Lowest level of a polyomino of 18 squares with free, attractive and hard walls

· · · · A ·
· · · B C ·
· · D E F ·
· · G H I ·
J K L M N O
P · Q · R ·

In the union of these 18 unit squares, a particle has the energy ∫|∇ψ|² + ∮αψ², so that ∂ψ/∂n + αψ = 0 on the boundary. Here α = ∞ (hard, ψ = 0) along the left of B; α = −1 along the bottom of K and the left of R; and α = 0 (free, or Neumann) on every other wall. Bound the lowest eigenvalue λ, in the continuum, and decide its sign. Where is the coarse lower bound's slack?

Bounds are rounded outwards (lower ones down, upper ones up). Gaps come from the printed numbers.

Along a straight run of squares, the energy per unit probability is at least the lowest level of an interval with the same length and end coefficients.

direction | runs | length | α at the ends | level ≥
along x | A, P, Q | 1 | 0, 0 | 0
along x | BC | 2 | 0, ∞ | 0.616
along x | DEF, GHI | 3 | 0, 0 | 0
along x | JKLMNO | 6 | 0, 0 | 0
along x | R | 1 | −1, 0 | −1.440
along y | ACFINR | 6 | 0, 0 | 0
along y | BEHM, DGLQ | 4 | 0, 0 | 0
along y | JP | 2 | 0, 0 | 0
along y | K | 1 | −1, 0 | −1.440
along y | O | 1 | 0, 0 | 0

No square's two runs are cheaper than K's, so slicing gives λ ≥ −1.44.

From above, try a piecewise bilinear ψ with these corner values:

 ·  ·  ·  ·  1  1  ·
 ·  ·  ·  0  1  1  ·
 ·  ·  1  0  1  1  ·
 ·  ·  2  2  2  2  ·
 3  3  3  3  4  5  6
 2  3  4  3 10  8  5
 3  2  3  3 20 11  ·

Summed over A to R, ∫|∇ψ|² = (0 + 6 + 0 + 16 + 16 + 6 + 6 + 16 + 40 + 4 + 4 + 4 + 186 + 132 + 28 + 4 + 4 + 484)/6 = 478/3 and ∫ψ² = (36 + 12 + 36 + 64 + 64 + 84 + 228 + 280 + 400 + 274 + 382 + 382 + 984 + 1704 + 1306 + 226 + 382 + 5632)/36 = 3119/9. The integral of ψ² is 737/3 where α = −1. So λ ≤ −777/3119 ≤ −0.2491.

Hersch's method gives each shared edge its own number p, and adds p∫ψ² over that edge to the energy on one side and −p∫ψ² on the other, which changes nothing in total. Each square then separates into intervals with these Robin coefficients at their ends (α at walls), and λ is at least the lowest square's level. The table gives each interval's two coefficients and its ground state, with rounded constants and coordinates measured within the square, and adds up the exact levels, each rounded down.

square | x ends: ground state | y ends: ground state | level ≥
A | (0, 0): 1 | (−0.46, 0): cosh(0.735(1−y)) | −0.540
B | (∞, −0.23): sin(1.41x) | (−1.46, 0): cosh(1.59(1−y)) | 1.985 − 2.520 = −0.535
C | (0.23, 0): cos(0.462(1−x)) | (−0.78, 0.46): cosh(0.869(1−y) + 0.59) | 0.213 − 0.756 = −0.543
D | (0, 0.07): cos(0.262x) | (−0.51, 0): cosh(0.781(1−y)) | 0.068 − 0.610 = −0.542
E | (−0.07, −0.23): cosh(0.561x − 0.13) | (−0.71, 1.46): sinh(0.480(1−y) + 0.34) | −0.315 − 0.230 = −0.545
F | (0.23, 0): cos(0.462(1−x)) | (−0.85, 0.78): cosh(0.866(1−y) + 1.5) | 0.213 − 0.750 = −0.537
G | (0, −0.49): cosh(0.763x) | (−0.31, 0.51): sin(0.198(1−y) + 0.37) | −0.582 + 0.039 = −0.543
H | (0.49, −0.23): cos(0.368x − 0.93) | (−0.8, 0.71): cosh(0.823(1−y) + 1.3) | 0.135 − 0.678 = −0.543
I | (0.23, 0): cos(0.462(1−x)) | (−0.86, 0.85): cosh(0.862(1−y) + 2.5) | 0.213 − 0.744 = −0.531
J | (0, −0.72): cosh(0.965x) | (0.46, 0): cos(0.630(1−y)) | −0.931 + 0.397 = −0.534
K | (0.72, 0.29): cos(0.947x − 0.65) | (−1, 0): cosh(1.20(1−y)) | 0.897 − 1.440 = −0.543
L | (−0.29, −0.78): cosh(1.12x − 0.26) | (0.46, 0.31): cos(0.848y − 0.50) | −1.260 + 0.718 = −0.542
M | (0.78, −1.04): cosh(1.08x + 0.91) | (0, 0.8): cos(0.791y) | −1.166 + 0.625 = −0.541
N | (1.04, 0.46): cos(1.13x − 0.74) | (−1.31, 0.86): cosh(1.35(1−y) + 0.75) | 1.277 − 1.822 = −0.545
O | (−0.46, 0): cosh(0.735(1−x)) | (0, 0): 1 | −0.540
P | (0, 0): 1 | (0, −0.46): cosh(0.735y) | −0.540
Q | (0, 0): 1 | (0, −0.46): cosh(0.735y) | −0.540
R | (−1, 0): cosh(1.20(1−x)) | (0, 1.31): cos(0.946y) | −1.440 + 0.894 = −0.546

Hence λ ≥ −0.546, set by R. Subdividing tightens this. Each row below uses the optimal p on its grid for the lower bound, and Rayleigh–Ritz with piecewise biquadratic functions for the upper one. The best trial state's kinetic energy is 0.846. Graded parts grow as 1:3:5:… from both ends.

parts per side | numbers p | functions | lower | upper | gap/kinetic energy | time
1 | 22 | 98 | −0.544 | −0.435 | 13% | 9 ms
2 equal | 116 | 340 | −0.505 | −0.451 | 6.4% | 20 ms
4 graded | 520 | 1256 | −0.475 | −0.460 | 1.8% | 0.2 s
8 graded | 2192 | 4816 | −0.4661 | −0.4620 | 0.48% | 0.3 s
16 graded | 8992 | 18848 | −0.4635 | −0.4623 | 0.14% | 1.3 s

The attraction pulls λ below zero, which the bilinear trial state is the first to prove.

With undivided squares, the best p makes all 18 levels equal, and their Lagrange multipliers act as probabilities. On the best trial state the 18 inequalities have a total slack of −0.4623 − (−0.544) ≈ 0.082. The shares, uncertified, are:

square | multiplier | trial probability | slack
R | 70.9% | 68.1% | 30.1%
N | 11.8% | 11.8% | 34.6%
O | 8.4% | 7.2% | 10.8%
M | 3.1% | 4.5% | 19.7%
I | 1.5% | 2.1% | 0.1%
H | 1.0% | 1.2% | 0.4%
L | 0.7% | 1.1% | 0.9%
K | 0.6% | 0.9% | 1.0%
Q | 0.4% | 0.8% | 0.3%
G | 0.5% | 0.6% | 0.1%
D | 0.2% | 0.2% | 0.6%
the other seven together | 0.9% | 1.5% | 1.4%